Testing nine moments of four fermion modes

The c are fermion operators, and n = c†c. Does any state have these means?
  (a) ⟨n₂⟩ = 0.64, ⟨n₃⟩ = 0.76, ⟨n₄⟩ = 0.2, ⟨n₁n₂⟩ = 0, ⟨n₃n₄⟩ = 0.16, ⟨c†₃c₄⟩ = 0.08, ⟨n₄c†₁c₂⟩ = 0.2, ⟨c†₁c†₃c₄c₂⟩ = 0, ⟨c†₁c†₄c₃c₂⟩ = 0.16
  (b) ⟨n₂⟩ = 0.8, ⟨n₃⟩ = 0.4, ⟨n₄⟩ = 0.9, ⟨n₁n₂⟩ = 0, ⟨n₃n₄⟩ = 0.2, ⟨c†₃c₄⟩ = −0.2, ⟨n₄c†₁c₂⟩ = 0.5, ⟨c†₁c†₃c₄c₂⟩ = 0.2, ⟨c†₁c†₄c₃c₂⟩ = 0
  (c) ⟨n₂⟩ = 1, ⟨n₃⟩ = 0.7, ⟨n₄⟩ = 0.5, ⟨n₁n₂⟩ = 0.1, ⟨n₃n₄⟩ = 0.2, ⟨c†₃c₄⟩ = 0.5, ⟨n₄c†₁c₂⟩ = −0.1, ⟨c†₁c†₃c₄c₂⟩ = 0.2, ⟨c†₁c†₄c₃c₂⟩ = 0.1
  (d) ⟨n₂⟩ = 0.14, ⟨n₃⟩ = 0.8, ⟨n₄⟩ = 0.6, ⟨n₁n₂⟩ = 0.04, ⟨n₃n₄⟩ = 0.44, ⟨c†₃c₄⟩ = −0.04, ⟨n₄c†₁c₂⟩ = −0.2, ⟨c†₁c†₃c₄c₂⟩ = 0, ⟨c†₁c†₄c₃c₂⟩ = 0.1

(a) For A = x₁·c†₁c₂ + x₂·c†₃c₄ + x₃·c†₄c₃ + x₄·n₄ with real x, every state has ⟨A†A⟩ = xᵀMx ≥ 0 (the G condition). Here Mᵢⱼ is the real part of ⟨Oᵢ†Oⱼ⟩, for the operators O in A. The given means are real, so the adjoint of each operator has the same mean:
  M₁₁ = ⟨n₂⟩ − ⟨n₁n₂⟩; M₁₂ = ⟨c†₁c†₄c₃c₂⟩; M₁₃ = ⟨c†₁c†₃c₄c₂⟩; M₁₄ = ⟨n₄c†₁c₂⟩
  M₂₂ = ⟨n₄⟩ − ⟨n₃n₄⟩; M₂₃ = 0; M₂₄ = 0
  M₃₃ = ⟨n₃⟩ − ⟨n₃n₄⟩; M₃₄ = ⟨c†₃c₄⟩
  M₄₄ = ⟨n₄⟩
With the given numbers, M = [[0.64, 0.16, 0, 0.2], [0.16, 0.04, 0, 0], [0, 0, 0.6, 0.08], [0.2, 0, 0.08, 0.2]]. No principal 2 × 2 minor is negative. Completing squares,
  25xᵀMx = (4x₁ + x₂)² + (1/15)(15x₃ + 2x₄)² + (1/1065)(75x₁ + 71x₄)² − (375/71)x₁².

The squared forms are independent, so a negative coefficient makes xᵀMx negative for some x, and no state has these means. For example, A = −n₄ + c†₁c₂ − 2c†₃c₄ demands ⟨n₂⟩ + 5⟨n₄⟩ − ⟨n₁n₂⟩ − 4⟨n₃n₄⟩ − 2⟨n₄c†₁c₂⟩ − 4⟨c†₁c†₄c₃c₂⟩ ≥ 0, but 0.64 + 5·0.2 − 4·0.16 − 2·0.2 − 4·0.16 = −0.04.

(b) With the given numbers, M = [[0.8, 0, 0.2, 0.5], [0, 0.7, 0, 0], [0.2, 0, 0.2, −0.2], [0.5, 0, −0.2, 0.9]]. Completing squares,
  10xᵀMx = 7x₂² + 2(x₁ + x₃ − x₄)² + 7(x₁ + x₄)² − x₁².

No state has these means: A = −n₄ + c†₁c₂ − 2c†₄c₃ demands ⟨n₂⟩ + 4⟨n₃⟩ + ⟨n₄⟩ + 4⟨c†₃c₄⟩ − ⟨n₁n₂⟩ − 4⟨n₃n₄⟩ − 2⟨n₄c†₁c₂⟩ − 4⟨c†₁c†₃c₄c₂⟩ ≥ 0, but 0.8 + 4·0.4 + 0.9 + 4·(−0.2) − 4·0.2 − 2·0.5 − 4·0.2 = −0.1.

(c) With the given numbers, M = [[0.9, 0.1, 0.2, −0.1], [0.1, 0.3, 0, 0], [0.2, 0, 0.5, 0.5], [−0.1, 0, 0.5, 0.5]]. Completing squares,
  10xᵀMx = (1/3)(x₁ + 3x₂)² + (1/5)(2x₁ + 5x₃ + 5x₄)² + (1/1770)(118x₁ − 45x₄)² − (135/118)x₄².

No state has these means: A = 2n₄ + c†₁c₂ − 2c†₄c₃ demands ⟨n₂⟩ + 4⟨n₃⟩ + 4⟨n₄⟩ − 8⟨c†₃c₄⟩ − ⟨n₁n₂⟩ − 4⟨n₃n₄⟩ + 4⟨n₄c†₁c₂⟩ − 4⟨c†₁c†₃c₄c₂⟩ ≥ 0, but 1 + 4·0.7 + 4·0.5 − 8·0.5 − 0.1 − 4·0.2 + 4·(−0.1) − 4·0.2 = −0.3.

(d) With the given numbers, M = [[0.1, 0.1, 0, −0.2], [0.1, 0.16, 0, 0], [0, 0, 0.36, −0.04], [−0.2, 0, −0.04, 0.6]]. Completing squares,
  50xᵀMx = (1/8)(5x₁ + 8x₂)² + (5/24)(3x₁ − 16x₄)² + (2/9)(9x₃ − x₄)² − (212/9)x₄².

No state has these means: A = n₄ + 2c†₁c₂ − c†₃c₄ demands 4⟨n₂⟩ + 2⟨n₄⟩ − 4⟨n₁n₂⟩ − ⟨n₃n₄⟩ + 4⟨n₄c†₁c₂⟩ − 4⟨c†₁c†₄c₃c₂⟩ ≥ 0, but 4·0.14 + 2·0.6 − 4·0.04 − 0.44 + 4·(−0.2) − 4·0.1 = −0.04.